Counting the bound states of a well between two plateaus

A particle on the line has H = −d²/dx² + V with V = −4 tanh⁴x + 12 tanh²x + (1/2) tanh x (ħ²/2m = 1). How many levels E₀ < E₁ < … lie below the continuum? Also enclose the highest of them.

Bounds are rounded outwards (lower ones down, upper ones up). Gaps and percentages come from the rounded numbers as printed.

Put t = tanh x ∈ (−1, 1), so that t′ = 1 − t² and V = −4t⁴ + 12t² + t/2, which tends to 15/2 on the left and 17/2 on the right. The continuum starts at 15/2, which is also the min–max value of any level that doesn't exist.

The Rosen–Morse potential V₀ = 35t²/4 + t/2 has levels eₙ = 35/4 − (5/2 − n)² − (1/16)/(5/2 − n)² while 5/2 − n > 1/2, and a continuum from 33/4. Since
  V − V₀ + 3/4 = −4t⁴ + 13t²/4 + 3/4 = (1 − t²)(4t² + 3/4) ≥ 0
min–max gives E₂ ≥ 33/4 − 3/4 = 15/2. So there are at most two levels.

Take φ = e^(−x/4) (sech x)^(3/2) and the orthogonal χ = (t + 1/6)φ. Matrix elements are taken as (g, Hh) = ∫(g′h′ + Vgh). Averaging over the normalized φ², (n + 3)⟨tⁿ⁺¹⟩ = n⟨tⁿ⁻¹⟩ − (1/2)⟨tⁿ⟩, so ⟨t⟩ = −1/6, ⟨t²⟩ = 13/48, ⟨t³⟩ = −3/32, ⟨t⁴⟩ = 55/384, ⟨t⁵⟩ = −49/768 and ⟨t⁶⟩ = 383/4096. Then
  (φ, Hφ) = ⟨−4t⁴ + 57t²/4 + 5t/4 + 1/16⟩ = −55/96 + 247/64 − 5/24 + 1/16 = 201/64
  (φ, Hχ) = ⟨−4t⁵ − 2t⁴/3 + 63t³/4 + 31t²/8 − 59t/48 − 23/96⟩ = 49/192 − 55/576 − 189/128 + 403/384 + 59/288 − 23/96 = −29/96
  (χ, Hχ) = ⟨−4t⁶ − 4t⁵/3 + 653t⁴/36 + 7t³ − 97t²/24 − 17t/18 + 529/576⟩ = −383/1024 + 49/576 + 35915/13824 − 21/32 − 1261/1152 + 17/108 + 529/576 = 15059/9216
  ‖χ‖² = ⟨t² + t/3 + 1/36⟩ = 13/48 − 1/18 + 1/36 = 35/144
The Ritz values solve (E − 201/64)(E − 15059/2240) = 841/2240, so E₀ ≤ 11047/2240 − √((1003/560)² + 841/2240) < 3.039 and E₁ ≤ 11047/2240 + √((1003/560)² + 841/2240) < 6.825. That is below 15/2, so the count is exactly two.

The Rosen–Morse potential V₀ = 204t²/25 + 12t/25 has levels eₙ = 204/25 − (12/5 − n)² − (36/625)/(12/5 − n)² while 12/5 − n > √6/5, and a continuum from 192/25. Since
  V − V₀ + 9/50 = −4t⁴ + 96t²/25 + t/50 + 9/50 = (t + 1)[(1 − t)(4t² + 4/25) + 1/50] ≥ 0
min–max gives E₁ ≥ 7559/1225 − 9/50 = 14677/2450.

So 5.990 ≤ E₁ ≤ 6.825, a gap of 118% of its binding energy (0.709). Numerically (uncertified) E₁ ≈ 6.7915. On the same scale the lower bound misses it by 113%, and the upper by 4.7%.